Weighted clusters for the spin-1/2 ring-exchange model on the rhombus-decorated trellis lattice, J = (1, 0.5, 0.6), K = 1

Spins 1/2 sit on the infinite trellis lattice with every bond replaced by two paths of two bonds. Its 2D cell has twelve sites (A1, A2, B1 to B4, C1 to C4, D1, D2), and B1(1,0) is B1 shifted by (1,0) cells. Each cell's 20 bonds form three symmetry classes:
class 1, J₁ = 1: A1–B1, A1–B1(1,0), A1–B2, A1–B2(−1,0), A2–B3, A2–B3(1,0), A2–B4, A2–B4(1,0) (making one-dimensional strands)
class 2, J₂ = 0.5: A1–C1, A1–C2, A1–C3, A1–C4(1,0), A2–C1(−1,0), A2–C2, A2–C3, A2–C4 (making one-dimensional strands)
class 3, J₃ = 0.6: A1–D1(0,1), A1–D2(0,1), A2–D1, A2–D2 (making squares)
H = Σ J Sᵢ·Sⱼ + K Σ R counts each bond once, with K = 1 and ħ = 1. Each cell has a term R on the ring A1–D1(0,1)–A2(0,1)–D2(0,1). It is the cyclic permutation of the four spins plus its inverse. Bound the ground-state energy per site, e.

Bounds are rounded outwards (lower ones down, upper ones up). Unless stated otherwise, gaps and percentages come from the printed numbers.

Let c₁, c₂, c₃ be the means of ⟨S·S⟩ over each class and r that of ⟨R⟩ over the rings. Then e = (2/3)c₁ + (1/3)c₂ + 0.2 c₃ + (1/12)r. One bond has S·S = −3/4, 1/4 at total spin 0, 1, with levels −0.75, 0.25 in class 1; −0.375, 0.125 in class 2; −0.45, 0.15 in class 3. R lies between −2 and 2. Term by term, e ≥ −(2/3) × 0.75 − (2/3) × 0.375 − (1/3) × 0.45 − (1/12) × 2 > −1.0667.

Any state bounds e from above. These repeat a unit along the given cell vectors, perhaps with commuting or disjoint gates on top, so that interval arithmetic can evaluate them on the infinite lattice.
optimized unit | repeated by | e ≤
twelve unentangled spins | (1,0) (0,1) | −0.3 + 10⁻⁶
one 16-site and eight 1-site clusters | (2,0) (1,−1) | −0.3965
one 12-site cluster joined by two 4-site gates | (1,0) (0,1) | −0.4078

For Anderson's cluster bound, spread one cell's total couplings, 8 for c₁, 4 for c₂, 2.4 for c₃ and 1 for r, over the matching terms in a cluster, to make an operator W. Averaged over its symmetry copies, ⟨W⟩ = 12e in the ground state, so e ≥ λ/12 for its lowest eigenvalue λ. The weights can be tuned, and other terms added with weights that cancel over equivalent places, since neither changes that average. These are five of 26 clusters tried with tuned weights, each the best trade-off of bound and simplicity in its size range, except III, picked as a weaker contrast:
I, a class-3 bond with eight of its ten neighbours: A1, D1(0,1), D2(0,1), A2(0,1), B2, B2(−1,0), C3, C4(1,0), B1, B1(1,0)
II, A1 with its ten neighbours and one further site: A1, D1(0,1), D2(0,1), A2(0,1), C1, C2, C3, C4(1,0), B1, B2, B1(1,0), B2(−1,0)
III, D1 with its two neighbours and nine further sites: D1, A2, A1(0,−1), D2, B4, B2(0,−1), B4(1,0), B2(−1,−1), C2, C1(−1,0), C1(0,−1), C2(0,−1)
IV, a class-2 bond with its ten neighbours and one further site: A1, C1, C4(1,0), A2(1,0), B1(1,0), C2, B1, B2, C3, D2(0,1), B2(−1,0), D1(0,1), A2(0,1)
V, A1 with its ten neighbours and five further sites: A1, D1(0,1), D2(0,1), A2(0,1), C1, C2, C3, C4(1,0), B1, B2, B1(1,0), B2(−1,0), B3(0,1), B4(0,1), B3(1,1), B4(1,1)

The table has certified lower bounds on e, with the number of free weights in brackets. The gap is from a row's best bound to the best trial state's energy, relative to 0.4286, that state's depth below the infinite-temperature energy 1/48.
cluster | sites | bonds by class | equal weights | tuned weights | added pair terms | added four-site terms | gap | seconds
I | 10 | 4+2+4 | −0.4986 | −0.4367 (4) | −0.4367 (8) | −0.4367 (59) | 6.7% | 0.4
II | 12 | 4+4+4 | −0.4857 | −0.4272 (1) | none free | none free | 4.5% | 0.4
III | 12 | 4+4+4 | −0.4657 | −0.4657 (1) | none free | none free | 14% | 0.3
IV | 13 | 4+6+4 | −0.5096 | −0.4272 (4) | −0.4272 (16) | not run | 4.5% | 1
V | 16 | 8+4+4 | −0.4259 | −0.4202 (2) | −0.4172 (8) | not run | 2.2% | 22
On V, tuned weights close 31% of the gap from −0.4259 and added pair terms 17%. The 10 sites of I beat the 12 of III by 0.029.

Number the sites of V from 1 to 16. Each row's terms share its weight evenly.
for | terms | equal weight | mean in a ground state of that W | tuned weight
c₁ | 1–9, 1–10, 1–11, 1–12 | 4 | −0.275 | 5.3
c₁ | 4–13, 4–14, 4–15, 4–16 | 4 | −0.227 | 2.7
c₂ | 1–5, 1–6, 1–7, 1–8 | 4 | −0.275 | 4
c₃ | 1–2, 1–3 | 1.2 | −0.083 | 2
c₃ | 2–4, 3–4 | 1.2 | −0.314 | 0.4
r | 1–2–4–3 | 1 | −1.526 | 1
Equal weights let c₃ be −0.314 on 2–4 but −0.083 on the equivalent 1–2. Tuning gives these two terms the weights 0.20 and 1.0, and both means become −0.193 in a mixture of the tuned W's lowest states. For total Sᶻ = 3, 4, 5, 6, 7, W's lowest levels are −5.0416, −5.0416, −5.0416, −4.9764, −3.1756, and no other sector goes below the least of them. With these rounded weights, interval Cholesky factorization proves W ≥ −5.0416, so e ≥ −0.4202.

That optimum still tells apart operators that the lattice makes equivalent. Added terms equalize the sets (a) and (b) in turn, each the best of up to four tried, using two of the six further free weights.
set | added terms | mean just before its turn | weight
(a) | S·S on 2–10, 2–12, 3–9, 3–11 | −0.021 | 0.41
(a) | S·S on 2–14, 2–16, 3–13, 3–15 | −0.129 | −0.41
(b) | S·S on 1–13, 1–14, 1–15, 1–16 | −0.167 | −0.23
(b) | S·S on 4–9, 4–10, 4–11, 4–12 | −0.148 | 0.23
The six earlier weights are now 5.83, 2.17, 4, 2.46, −0.06, 1. With this rounding, W ≥ −5.0062, so e ≥ −0.4172, a gain of 0.003. With unrounded weights, the two steps bring 94% and 6% of the gain.

So −0.4172 ≤ e ≤ −0.4078, which is 0.1078 to 0.1172 below the unentangled state's −0.3.
uncertified mean | optimum of cluster V | best trial state | difference × coefficient in e
c₁ | −0.2682 | −0.2557 | 0.0083
c₂ | −0.2362 | −0.2044 | 0.0106
c₃ | −0.2058 | −0.2053 | 0.0001
r | −1.4212 | −1.5379 | −0.0097
The last column adds up to 0.0093, which differs from cluster V's gap of 0.0094 owing to rounding.

Retuning cluster II, without added terms, at other values of K gives these bounds, beside its uncertified means:
K | e ≥ | c₁ | c₂ | c₃ | r
0.25 | −0.3696 | −0.33 | −0.26 | −0.27 | −0.28
0.5 | −0.3784 | −0.33 | −0.25 | −0.27 | −0.56
0.75 | −0.3988 | −0.31 | −0.24 | −0.16 | −1.29
1.25 | −0.4584 | −0.28 | −0.22 | −0.20 | −1.56
1.5 | −0.4919 | −0.26 | −0.21 | −0.21 | −1.66
2 | −0.5645 | −0.23 | −0.19 | −0.23 | −1.82
Used as a trial state at another K, the original ground state has energy e + ((1/12)r)(K − 1), which can't be below that row's bound. Since e ≤ −0.4078, K = 2 gives r ≥ (−0.5645 + 0.4078)/(1/12) ≥ −1.881 and K = 0.5 gives r ≤ (−0.3784 + 0.4078)/(−1/24) ≤ −0.705.